An expectation value from energy bounds for a quartic potential on the line

(a) A particle on the line has H = −d²/dx² + V with V = x⁴/2 + 4x² − |x|/4 (ħ²/2m = 1). E₀ is its lowest energy among odd states. Enclose ⟨x²⟩₀, the average in the eigenstate of energy E₀.
(b) As in (a), with V = x⁴ + 4x² − |x|/4.
(c) As in (a), with V = 2x⁴ + 4x² − |x|/4.

Bounds are rounded outwards (lower ones down, upper ones up). Gaps and percentages come from the rounded numbers as printed.

(a) Writing ψ = xf(|x|) makes f a radial function in 3 dimensions, with ∇²f = f″ + 2f′/x and weight x². Below, x stands for |x|.

If H + λO ≥ e, then E₀ + λ⟨O⟩₀ ≥ e. With an upper bound on E₀, each sign of λ bounds ⟨O⟩₀ from one side. Here O = x². The state f = e^(−a²x²/2) has ⟨xⁿ⁺²⟩/⟨xⁿ⟩ = (n + 3)/(2a²) and ⟨x⟩ = 2/(√π·a), and kinetic energy 3a²/2. So ⟨H⟩ = 3a²/2 + 15/(8a⁴) + 6/a² − 1/(2√π·a), which has a minimum near a = 1.49, and a = 3/2 gives E₀ ≤ 27/8 + 10/27 + 8/3 − 1/(3√π) < 6.224. That decimal is used below.

For real W(x), integrating ‖f′ + Wf‖² by parts gives H = A†A + U, with A = d/dx + W and U = V + div W − W², where div W = W′ + 2W/x (it is enough to treat f that vanish near x = 0). As A†A ≥ 0, H ≥ inf U, and a number lies under U if the difference can be written with no negative term.

With λ = 2/3, V becomes x⁴/2 + 14x²/3 − x/4. For W = 17x²/120 + 11x/5,
  div W = 17x/30 + 33/5 and W² = 289x⁴/14400 + 187x³/300 + 121x²/25
  U = 6911x⁴/14400 − 187x³/300 − 13x²/75 + 19x/60 + 33/5
  U − 659/100 = (x − 1)²(6911x²/14400 + 2423x/7200 + 1/100) + 47x²/4800 + x/7200 ≥ 0
so H + (2/3)O ≥ 659/100 = 6.59. Hence ⟨O⟩₀ ≥ (659/100 − 6.224)/(2/3) = 549/1000 = 0.549.

With λ = −2/3, V becomes x⁴/2 + 10x²/3 − x/4. For W = 3x²/20 + 19x/10,
  div W = 3x/5 + 57/10 and W² = 9x⁴/400 + 57x³/100 + 361x²/100
  U = 191x⁴/400 − 57x³/100 − 83x²/300 + 7x/20 + 57/10
  U − 142/25 = (x − 1)²(191x²/400 + 77x/200 + 1/80) + (1/300)(x − 3/2)² ≥ 0
so H − (2/3)O ≥ 142/25 = 5.68. Hence ⟨O⟩₀ ≤ (142/25 − 6.224)/(−2/3) = 102/125 = 0.816.

So 0.549 ≤ ⟨x²⟩₀ ≤ 0.816, a gap of 50% of the observable's standard deviation (0.536). Numerically (uncertified) ⟨x²⟩₀ ≈ 0.6740. On the same scale the lower bound misses it by 23%, and the upper by 26%.

(b) The state f = e^(−a²x²/2) has ⟨xⁿ⁺²⟩/⟨xⁿ⟩ = (n + 3)/(2a²) and ⟨x⟩ = 2/(√π·a), and kinetic energy 3a²/2. So ⟨H⟩ = 3a²/2 + 15/(4a⁴) + 6/a² − 1/(2√π·a), which has a minimum near a = 1.56, and a = 25/16 gives E₀ ≤ 1875/512 + 49152/78125 + 1536/625 − 8/(25√π) < 6.569. That decimal is used below.

With λ = 2, V becomes x⁴ + 6x² − x/4. For W = 13x²/80 + 51x/20,
  div W = 13x/20 + 153/20 and W² = 169x⁴/6400 + 663x³/800 + 2601x²/400
  U = 6231x⁴/6400 − 663x³/800 − 201x²/400 + 2x/5 + 153/20
  U − 381/50 = x(x − 4/5)²(6231x/6400 + 729/1000) + (51/1250)(x − 5/6)² + 9x/6250 + 1/600 ≥ 0
so H + 2O ≥ 381/50 = 7.62. Hence ⟨O⟩₀ ≥ (381/50 − 6.569)/2 = 1051/2000 > 0.525.

With λ = −1, V becomes x⁴ + 3x² − x/4. For W = x²/4 + 31x/16,
  div W = x + 93/16 and W² = x⁴/16 + 31x³/32 + 961x²/256
  U = 15x⁴/16 − 31x³/32 − 193x²/256 + 3x/4 + 93/16
  U − 144/25 = x(x − 1)²(15x/16 + 29/32) + (31/256)(x − 20/31)² + 13/6200 ≥ 0
so H − O ≥ 144/25 = 5.76. Hence ⟨O⟩₀ ≤ (144/25 − 6.569)/(−1) = 809/1000 = 0.809.

So 0.525 ≤ ⟨x²⟩₀ ≤ 0.809, a gap of 58% of the observable's standard deviation (0.488). Numerically (uncertified) ⟨x²⟩₀ ≈ 0.6204. On the same scale the lower bound misses it by 20%, and the upper by 39%.

(c) The state f = e^(−a²x²/2) has ⟨xⁿ⁺²⟩/⟨xⁿ⟩ = (n + 3)/(2a²) and ⟨x⟩ = 2/(√π·a), and kinetic energy 3a²/2. So ⟨H⟩ = 3a²/2 + 15/(2a⁴) + 6/a² − 1/(2√π·a), which has a minimum near a = 1.65, and a = 5/3 gives E₀ ≤ 25/6 + 243/250 + 54/25 − 3/(10√π) < 7.130. That decimal is used below.

With λ = 3, V becomes 2x⁴ + 7x² − x/4. For W = 13x²/25 + 13x/5 + 3/50,
  div W = 52x/25 + 39/5 + 3/(25x) and W² = 169x⁴/625 + 338x³/125 + 4264x²/625 + 39x/125 + 9/2500
  U = 1081x⁴/625 − 338x³/125 + 111x²/625 + 759x/500 + 19491/2500 + 3/(25x)
  x(U − 859/100) = 1081x⁵/625 − 338x⁴/125 + 111x³/625 + 759x²/500 − 496x/625 + 3/25 = (x − 5/6)²[(1081/625)x(x − 1/3)² + (2497/1875)(x − 7/20)² + 3367x/281250 + 7247/750000] + 437x³/187500 + 1297x²/168750 ≥ 0
so H + 3O ≥ 859/100 = 8.59. Hence ⟨O⟩₀ ≥ (859/100 − 7.13)/3 = 73/150 > 0.486.

With λ = −3, V becomes 2x⁴ + x² − x/4. For W = x²/2 + 5x/3,
  div W = 2x + 5 and W² = x⁴/4 + 5x³/3 + 25x²/9
  U = 7x⁴/4 − 5x³/3 − 16x²/9 + 7x/4 + 5
  U − 5 = 7x⁴/4 − 5x³/3 − 16x²/9 + 7x/4 = x(x − 1)²(7x/4 + 503/288) + (25/288)x(x − 1/5)² ≥ 0
so H − 3O ≥ 5. Hence ⟨O⟩₀ ≤ (5 − 7.13)/(−3) = 71/100 = 0.71.

So 0.486 ≤ ⟨x²⟩₀ ≤ 0.710, a gap of 52% of the observable's standard deviation (0.430). Numerically (uncertified) ⟨x²⟩₀ ≈ 0.5530. On the same scale the lower bound misses it by 16%, and the upper by 37%.